Spin conditions in density-matrix bounds: NI at 3.4 Å, (8e, 6o)

The bond is stretched from 2.00 to 3.4 Å. H is the Coulomb Hamiltonian of 8 electrons in the 6 natural orbitals of a CASSCF/def2-SVP (core potential on I) solution, averaged equally over ³A₂ and ¹A₁, with 12 inner orbitals (7 a₁, 1 a₂, 2 b₁, 2 b₂) kept full. This finite model is defined by its integrals in double precision, and its lower bounds say nothing about the continuum.

Orbitals (C2v labels; main atomic weights):
1 (b₁), 2 (b₂): I 5pπ
3 (a₁): σ; I 5p 52%, N 2p 48%
4 (b₁), 5 (b₂): N 2pπ
6 (a₁): σ*; N 2p 53%, I 5p 47%

The determinant Φ with occupations |222110⟩ and unpaired spins up lies at −350.8087 hartree. E is H's lowest triplet eigenvalue, in millihartree (mEh) from there, and −E will be called the correlation energy. How much does each way of imposing the spin tighten the lower bound, and can the bounds order the triplet and the singlet of this H?

Energy bounds are rounded outwards (lower ones down, upper ones up). The gaps and percentages that follow come from the printed numbers, and are rounded up where marked ≤.

⟨H⟩ is linear in the one- and two-electron density matrices (the moments), so its minimum under conditions that every state obeys is a lower bound, here certified in interval arithmetic. The minimizing moments are called the optimum. With annihilators a, occupations n = a†a and their total N, ⟨B†B⟩ ≥ 0 for any linear combination B of monomials aa (D), a†a† (Q) or a†a (G). For aaa (T1) or a†aa (T2), the three-electron terms cancel in ⟨B†B + BB†⟩ ≥ 0. T2′ is ⟨B†B + CC†⟩ ≥ 0, where C is of type a†aa and B adds single annihilators to it.

Full CI (28 ³A₂ functions) gives a state Ψ with the leading weights |222110⟩ 0.448, |221111⟩ 0.300, |220112⟩ 0.252 and occupations 2.000, 2.000, 1.196, 1.000, 1.000, 0.804. With such a weight, Φ may lie well above the Hartree–Fock determinant, which would make relative gaps look smaller. Ψ proves E ≤ −171.738 and is numerically exact, so a lower bound's gap to that is its own slack. The lowest singlet (¹A₁, led by |222200⟩ 0.320, |222020⟩ 0.320) is at most −69.030 and the lowest quintet (⁵A₂, led by |221111⟩ 1.00) is at most −167.5.

With only ⟨X(N − 8)⟩ = 0, for X = 1 or a†a, every spin is admitted. ⟨X(S_z − 1)⟩ = 0 admits every S ≥ 1. ⟨S²⟩ = 2 on spin-averaged moments admits mixtures, such as 2/3 singlet and 1/3 quintet (2/3×0 + 1/3×6 = 2). Those trial states give 2/3×(−69.030) + 1/3×(−167.5) ≈ −101.9, which is above E, so this mixture does no harm. One can also fix ⟨S²⟩ together with any S_z of the triplet. In the top component, S_z = 1, which is Ψ's and has 5 ↑ and 3 ↓ electrons, ⟨S₋S₊⟩ = 2 − 1×2 = 0, so ⟨XS₊⟩ = 0 as well.

Lower bounds on E, with gaps over the correlation energy:
imposed | moments | DQG | DQG+T1 | DQG+T1+T2′ | seconds | ⟨S²⟩ at DQG
no spin | 120 | −173.435 (0.99%) | −172.241 (0.29%) | −171.743 (0.0029%) | 0.1/0.2/0.3 | 1.80
S², averaged | 120 | −173.401 (0.97%) | −171.780 (0.024%) | −171.743 (0.0029%) | 0.07/0.1/0.5 | 2.00
S_z = 1 alone | 276 | −171.756 (0.010%) | −171.749 (0.0064%) | −171.739 (≤ 0.00059%) | 0.2/0.4/2.2 | 2.00
S², S_z = 0 | 276 | −173.387 (0.96%) | −171.767 (0.017%) | −171.742 (0.0023%) | 0.2/0.4/1.5 | 2.00
S², S_z = 1, S₊ | 276 | −171.753 (0.0087%) | −171.747 (0.0052%) | −171.739 (≤ 0.00059%) | 0.2/0.4/1.6 | 2.00

The top component closes 99.1% of the averaged DQG gap.

Even in the top component, the DQG optimum violates T1, for example on orbitals 3 [σ], 4, 5 [N 2pπ] and 6 [σ*]. Take B₁ = a₆↑a₅↓a₄↓, B₂ = a₅↓a₄↓a₃↑, B₃ = a₅↓a₄↑a₃↓ and B₄ = a₆↓a₅↓a₄↑ (braces are anticommutators).
rounded mean of | Ψ | DQG
{B₁†, B₁} = n₄↓n₅↓n₆↑ + (1−n₄↓)(1−n₅↓)(1−n₆↑) = 1 − n₄↓ − n₅↓ − n₆↑ + n₄↓n₅↓ + n₄↓n₆↑ + n₅↓n₆↑ | 0.510231 | 0.510066
{B₂†, B₂} = n₃↑n₄↓n₅↓ + (1−n₃↑)(1−n₄↓)(1−n₅↓) | 0.340028 | 0.339541
{B₃†, B₃} = n₃↓n₄↑n₅↓ + (1−n₃↓)(1−n₄↑)(1−n₅↓) | 0.074765 | 0.074743
{B₄†, B₄} = n₄↑n₅↓n₆↓ + (1−n₄↑)(1−n₅↓)(1−n₆↓) | 0.074755 | 0.074734
{B₁†, B₂} = [n₄↓n₅↓ − (1−n₄↓)(1−n₅↓)]a†₆↑a₃↑ = −(1 − n₄↓ − n₅↓)a†₆↑a₃↑ | −0.323987 | −0.323652
{B₁†, B₃} = −[n₅↓ + (1−n₅↓)]a†₄↓a†₆↑a₄↑a₃↓ = −a†₄↓a†₆↑a₄↑a₃↓ | 0.182910 | 0.182797
{B₁†, B₄} = [n₅↓ + (1−n₅↓)]a†₄↓a†₆↑a₆↓a₄↑ = a†₄↓a†₆↑a₆↓a₄↑ | −0.068216 | −0.068080
{B₂†, B₃} = [n₅↓ + (1−n₅↓)]a†₃↑a†₄↓a₄↑a₃↓ = a†₃↑a†₄↓a₄↑a₃↓ | −0.081168 | −0.081031
{B₂†, B₄} = −[n₅↓ + (1−n₅↓)]a†₃↑a†₄↓a₆↓a₄↑ = −a†₃↑a†₄↓a₆↓a₄↑ | 0.137168 | 0.137016
{B₃†, B₄} = [n₄↑n₅↓ − (1−n₄↑)(1−n₅↓)]a†₃↓a₆↓ = −(1 − n₄↑ − n₅↓)a†₃↓a₆↓ | −0.000066 | −0.000075
For B = 14B₁ + 18B₂ − 15B₃ − 20B₄, the last column gives ⟨B†B + BB†⟩ = 196×0.510066 + 324×0.339541 + 225×0.074743 + 400×0.074734 − 504×0.323652 − 420×0.182797 + 560×0.068080 + 540×0.081031 − 720×0.137016 − 600×0.000075 = −0.015333, against 0.017945 in Ψ. Alone, this 4×4 block gives E ≥ −171.751, closing 13% of the gap.

With averaged moments, the DQG optimum violates T1, for example on orbitals 3 [σ], 4 [N 2pπ] and 6 [σ*]. Take B₁ = a₆↓a₆↑a₄↑ and B₂ = a₆↑a₄↓a₃↑.
rounded mean of | averaged Ψ | DQG
{B₁†, B₁} = n₄↑n₆↑n₆↓ + (1−n₄↑)(1−n₆↑)(1−n₆↓) = 1 − n₄↑ − n₆↑ − n₆↓ + n₄↑n₆↑ + n₄↑n₆↓ + n₆↑n₆↓ | 0.350 | 0.494
{B₂†, B₂} = n₃↑n₄↓n₆↑ + (1−n₃↑)(1−n₄↓)(1−n₆↑) | 0.149 | 0.005
{B₁†, B₂} = −[n₆↑ + (1−n₆↑)]a†₄↑a†₆↓a₄↓a₃↑ = −a†₄↑a†₆↓a₄↓a₃↑ | 0.213 | 0.163
In the last column the cross term's size exceeds the Cauchy–Schwarz limit √(0.494×0.005) = 0.050. For B = B₁ − 2B₂, ⟨B†B + BB†⟩ = 0.494 + 4×0.005 − 4×0.163 = −0.138, against 0.094 in the averaged Ψ.

With averaged moments, the DQG optimum violates T2, for example on orbitals 3 [σ], 4 [N 2pπ] and 6 [σ*]. Take B₁ = a†₆↓a₄↑a₃↓ and B₂ = a†₆↓a₆↑a₄↓.
rounded mean of | averaged Ψ | DQG
{B₁†, B₁} = n₃↓n₄↑(1−n₆↓) + (1−n₃↓)(1−n₄↑)n₆↓ = n₆↓ + n₃↓n₄↑ − n₃↓n₆↓ − n₄↑n₆↓ | 0.409 | 0.503
{B₂†, B₂} = n₄↓n₆↑(1−n₆↓) + (1−n₄↓)(1−n₆↑)n₆↓ | 0.191 | 0.002
{B₁†, B₂} = [(1−n₆↓) + n₆↓]a†₃↓a†₄↑a₆↑a₄↓ = a†₃↓a†₄↑a₆↑a₄↓ | −0.213 | −0.163
In the last column the cross term's size exceeds the Cauchy–Schwarz limit √(0.503×0.002) = 0.032. For B = B₁ + 2B₂, ⟨B†B + BB†⟩ = 0.503 + 4×0.002 − 4×0.163 = −0.141, against 0.321 in the averaged Ψ.

The singlet is bounded with averaged moments and ⟨S²⟩ = 0. With the top component's bounds and the two trial energies, that encloses its height above the triplet.
conditions | singlet ≥ | at least | at most
DQG | −69.668 | −69.668 − (−171.738) = 102.070 | −69.030 − (−171.753) = 102.723
DQG+T1 | −69.246 | −69.246 − (−171.738) = 102.492 | −69.030 − (−171.747) = 102.717
DQG+T1+T2′ | −69.054 | −69.054 − (−171.738) = 102.684 | −69.030 − (−171.739) = 102.709
DQG proves that the triplet is the lower of the two in these orbitals, and the last rung pins the splitting to a width of 0.025, or 0.024% of the trial energies' difference.